How much frustration a ferromagnet on the line graph of the hyperkagome lattice survives, J = (−1, J₂, −0.5)

Spins 1/2 sit on the infinite line graph of the hyperkagome lattice (a site on each of its bonds, with two sites joined if those bonds meet). Its 3D cell has twelve sites (A1 to A12), and A7(0,0,−1) is A7 shifted by (0,0,−1) cells. Each cell's 36 bonds form three symmetry classes:
class 1, J₁ = −1: A1–A2, A1–A4, A2–A4, A3–A6, A3–A8, A5–A9, A5–A11, A6–A8, A7–A10, A7–A12, A9–A11, A10–A12 (making triangles)
class 2, J₂ > 0: A1–A3, A1–A7(0,0,−1), A2–A8, A2–A11, A3–A7, A4–A5, A4–A12(0,0,−1), A5–A12(0,−1,−1), A6–A9(−1,0,0), A6–A10, A8–A11(−1,0,0), A9–A10(0,−1,−1) (making chains)
class 3, J₃ = −0.5: A1–A8, A1–A12(0,0,−1), A2–A3, A2–A5, A3–A10, A4–A7(0,0,−1), A4–A11, A5–A10(0,−1,−1), A6–A7, A6–A11(−1,0,0), A8–A9(−1,0,0), A9–A12(0,−1,−1) (making chains)
H = Σ J Sᵢ·Sⱼ counts each bond once, with ħ = 1. Bound J₂*, the largest J₂ at which the fully polarized state is a ground state.

Bounds are rounded outwards (lower ones down, upper ones up). Gaps and percentages come from the printed bounds.

Let p₁, p₂, p₃ average the singlet projector Π = 1/4 − S·S by class. A cell's energy exceeds the polarized state's by 12p₁ − 12J₂p₂ + 6p₃. Three spins obey aΠ₁₂ + bΠ₂₃ ≥ Π₁₃/(1/a + 1/b) for a, b > 0, like conductances in series. The path A1–A8–A3 spans a class-2 bond. Sharing each ferromagnetic coupling among that path's symmetry copies gives 1 to its one class-1 bond and 1/2 to its one class-3 bond. So J₂* ≥ 1/(1 + 2) = 1/3.

To test magnons of long wavelength, tilt the spins by small angles proportional to u = 0, 0, 0, 0, 0, 0, 0, 0, 0, 0, 0, 0 on A1, A2, A3, A4, A5, A6, A7, A8, A9, A10, A11, A12, growing by 0, 0 and 1 per cell along the axes. A bond's Π is then proportional to (Δu)², and by class Σ(Δu)² is 0, 4 × 1² = 4 and 4 × 1² = 4. So J₂* ≤ (0.5 × 4)/4 = 1/2 = 0.5.

Each of these optimized states lies below the polarized one for J₂ over its entry, by interval arithmetic.
state | J₂* ≤
two magnons over 3000 nearby relative positions, with Bloch phases (0°, 0°, 0°) per cell | 0.427
three magnons over 9000 nearby relative positions, with Bloch phases (180°, 180°, 180°) per cell | 0.416
four magnons over 12000 nearby relative positions, with Bloch phases (0°, 0°, 0°) per cell | 0.427
one 14-site and one 10-site cluster, repeated by (1,1,2) (1,0,0) (0,1,0), with p₂ = 0.38 | 0.430
one 16-site and one 8-site cluster joined by six 4-site gates, repeated by (1,1,0) (1,0,1) (0,1,1), with p₂ = 0.47 | 0.425

Spread the coefficients of 12p₁ − 12J₂p₂ + 6p₃ over a cluster to make an operator W, perhaps with added terms whose weights cancel over equivalent places. If W ≥ 0, then summing its symmetry copies shows that no state lies below the polarized one, so J₂* ≥ J₂. Here are six of 50 clusters tried with tuned weights, each the best trade-off of bound and simplicity in its size range, except III, picked as a weaker contrast:
I, A1 with two of its six neighbours and two further sites: A1, A2, A4, A5, A11
II, a tetrahedron with four of its ten neighbours: A1, A2, A3, A8, A4, A5, A11, A12(0,0,−1)
III, a tetrahedron with four of its ten neighbours: A1, A2, A3, A8, A5, A10, A9(−1,0,0), A12(0,0,−1)
IV, A1 with its six neighbours and four further sites: A1, A2, A4, A8, A12(0,0,−1), A3, A7(0,0,−1), A5, A11, A6, A10(0,0,−1)
V, a class-1 triangle with its six neighbours and three further sites: A1, A2, A4, A3, A5, A8, A11, A7(0,0,−1), A12(0,0,−1), A6, A9, A10(0,0,−1)
VI, a tetrahedron with its ten neighbours: A1, A2, A3, A8, A4, A6, A5, A10, A9(−1,0,0), A12(0,0,−1), A7, A11, A7(0,0,−1), A11(−1,0,0)
The table has the best J₂ at which a search by Newton's method certified each, to 0.001, with the number of free weights in brackets.
cluster | sites | equal weights | tuned weights | added pair terms | added four-site terms | gap relative to 0.416 | seconds
I | 5 | 0.305 | 0.338 (2) | none free | none free | 19% | 0.1
II | 8 | 0.370 | 0.378 (12) | 0.384 (21) | not run | 7.7% | 0.6
III | 8 | 0.150 | 0.333 (1) | none free | none free | 20% | 0.9
IV | 11 | 0.341 | 0.394 (9) | 0.395 (19) | not run | 5.0% | 4
V | 12 | 0.344 | 0.395 (2) | 0.396 (3) | not run | 4.8% | 4
VI | 14 | 0.386 | 0.400 (6) | 0.402 (12) | not run | 3.4% | 21

At J₂ = 0.39, number the sites of IV from 1 to 11 and share out these weights evenly:
Π, class 1, total 12: 6.4 over 1–2, 1–3; 3 over 2–3; 1.5 over 4–6, 5–7; 0.3 over 4–10, 5–11; 0.2 over 6–10, 7–11; 0.6 over 8–9
Π, class 2, total −4.68: −1.6 over 1–6, 1–7; −1.68 over 2–4, 3–5; −1.4 over 2–9, 3–8
Π, class 3, total 6: 2.1 over 1–4, 1–5; 2.1 over 2–6, 3–7; 1.8 over 2–8, 3–9
Interval Cholesky factorization proves W ≥ 0.015 outside the polarized multiplet, where it vanishes, so J₂* ≥ 0.39. The table's 0.394 comes from a separate certificate at that J₂, with the weights tuned to seven decimals.

The best lower bound is the table's entry for VI with added pair terms, whose certificate isn't printed. So 0.402 ≤ J₂* ≤ 0.416. Cluster VI closes 83% of the distance from 1/3 to 0.416. The softest single magnon found would put the threshold at 0.500, which the state of three magnons proves too high by at least 0.084.